3 + 3 + 4 unequal charges on the sphere S² with the logarithmic repulsion −ln r

10 classical particles lie on the unit sphere in ℝ³: 3 of kind A with charge q = 1, 3 of kind B with charge q = 3 and 4 of kind C with charge q = 6. A pair at chord distance r has the energy qq′ times −ln r. Enclose the lowest total energy E₀.

Bounds are rounded outwards (lower ones down, upper ones up). Unless stated otherwise, gaps come from the printed bounds, and shares of the gap are rounded so that they add up.

With t = x·y = 1 − r²/2, two unit charges have f(t) = −½ ln(2 − 2t). The zonal polynomials of S² are P₁ = t, P₂ = (3t² − 1)/2, P₃ = (5t³ − 3t)/2, P₄ = (35t⁴ − 30t² + 3)/8, … By the addition theorem, Σ_ij z_i z_j P_k(t_ij) ≥ 0 for any weights z.

First take z = q. Then any h = Σ c_k P_k ≤ f with c₁, c₂, … ≥ 0 gives E₀ ≥ [1296c₀ − 174h(1)]/2, as Σq = 36 and Σq² = 174. That is the Delsarte–Yudin problem for M = 216/29 ≈ 7.448 equal particles. If their low multipoles vanished, a particle's partners would have Σ t^j = M⟨t^j⟩ − 1, with the uniform average ⟨t^j⟩, that is −1, 1.4828, −1, 0.4897, … The best h of degree m touches f at the nodes t of their Gauss or Radau rule, with weights w, and proves 87 Σ w f. The table uses the unrounded t and w.
m | t (w) | f(t) | lower bound
1 | −0.155 (6.45) | −0.4187 | −234.9
2 | −1 (1.44), 0.089 (5) | −0.6931, −0.3002 | −217.76
3 | −0.763 (2.31), 0.183 (4.14) | −0.6302, −0.2453 | −214.80

A single h touches f at the same t for all pairs, whatever their charges. Instead give pairs of the kinds a and b their own h_ab = c_ab + Σ G_k[a, b] P_k ≤ f. If the matrices G_k are positive semidefinite, each multipole term T_k = ½ Σ_ij q_i q_j G_k[a_i, a_j] P_k(t_ij) is nonnegative, and E is a constant plus Σ_pairs qq′(f − h_ab) + Σ T_k. A certificate of degree 3, checked in interval arithmetic, is
h_AA = −0.25316 + 0.6756 P₁ + 0.292 P₂ + 0.1713 P₃
h_AB = −0.24532 + 0.6445 P₁ + 0.2563 P₂ + 0.1114 P₃
h_AC = −0.25315 + 0.5954 P₁ + 0.1964 P₂ + 0.0582 P₃
h_BB = −0.24808 + 0.6154 P₁ + 0.2251 P₂ + 0.0726 P₃
h_BC = −0.2622 + 0.5682 P₁ + 0.1724 P₂ + 0.0379 P₃
h_CC = −0.28075 + 0.5248 P₁ + 0.1322 P₂ + 0.0198 P₃
The G_k pass an exact positivity test, with determinants 1.3×10⁻⁹, 3.9×10⁻⁹, 2.4×10⁻¹⁰. The constant is qq′c_ab for each pair, less ½q² Σ_k G_k[a, a] for each particle:
E₀ ≥ 3 × (−0.25316) + 27 × (−0.24532) + 72 × (−0.25315) + 27 × (−0.24808) + 216 × (−0.2622) + 216 × (−0.28075) − 1.5 × 1.1389 − 13.5 × 0.9131 − 72 × 0.6768 = −212.35008.

Semidefinite programs give the best certificates. The middle columns are the dual optimum's nearest shell with at least 0.05 partners, as t (partners), and are uncertified.
degree | A around A | A around B | A around C | B around B | B around C | C around C | lower bound | seconds
1 | 0.084 (2) | 0.029 (3) | −0.069 (3) | −0.03 (2) | −0.133 (3) | −0.247 (3) | −234.1 | 0.1
2 | 0.448 (2) | 0.367 (2.62) | 0.22 (2.05) | 0.278 (1.98) | 0.115 (2.06) | −0.075 (2.67) | −216.34 | 0.2
3 | 0.698 (2) | 0.592 (2.13) | 0.345 (1.23) | 0.471 (0.51) | 0.208 (2.17) | −0.057 (2.36) | −212.315 | 0.2
4 | 0.771 (1.47) | 0.624 (1.17) | 0.377 (1.72) | 0.453 (1.56) | 0.208 (1.76) | −0.059 (2.52) | −212.045 | 0.3
5 | 0.795 (1.31) | 0.621 (0.78) | 0.411 (1.81) | 0.456 (1.27) | 0.212 (1.99) | −0.044 (2.15) | −211.811 | 0.3
9 | 0.815 (0.38) | 0.649 (1.02) | 0.439 (1.76) | 0.446 (1.61) | 0.209 (1.7) | −0.04 (2.32) | −211.699 | 0.8
16 | 0.816 (0.37) | 0.649 (1.05) | 0.439 (1.75) | 0.446 (1.46) | 0.209 (1.78) | −0.04 (2.26) | −211.698 | 1.6

The best of 800 numerical descents (point group C1) has its nearest pairs in these ranges (up to four in a row).
pairs | t (partners) | energy of all such pairs
A around A | 0.78 (0.67), −0.04 (0.67), −0.58 (0.67) | −0.5349
A around B | 0.68 (0.33), 0.6 (0.33), 0.54 (0.33), −0.03 (0.33) | −8.3090
A around C | 0.48 to 0.41 (1.5), 0.34 (0.25), −0.22 (0.25), −0.51 (0.25) | −20.1686
B around B | 0.49 to 0.44 (1.33), −0.51 (0.67) | −5.5317
B around C | 0.26 to 0.18 (1.75), −0.32 (0.25), −0.59 (0.25), −0.77 (0.25) | −82.2592
C around C | 0.02 to −0.04 (2), −0.54 (0.5), −0.85 (0.5) | −94.7534
So −211.698 ≤ E₀ ≤ −211.556. Relative to the correlation energy (the 103.2 saved over random positions), the gap is 3.1% with a single h of degree 3, and with matrices 22% at degree 1, 4.6% at 2, 0.74% at 3, 0.47% at 4, 0.25% at 5, 0.14% at 9 and 0.14% at 16.

From unrounded values, the last gap comes from T₆ (17%), f − h on CC pairs (12%), T₈ (10%), T₄ (10%) and other terms, each no larger (51% in all). In the degree-16 certificate, the top eigenvectors of G₁, G₂, …, times the charges, weight a C 5.16, 3.66, 1.83, 0.1, −1.1, −1.46 times as much as an A, against the charge ratio 6.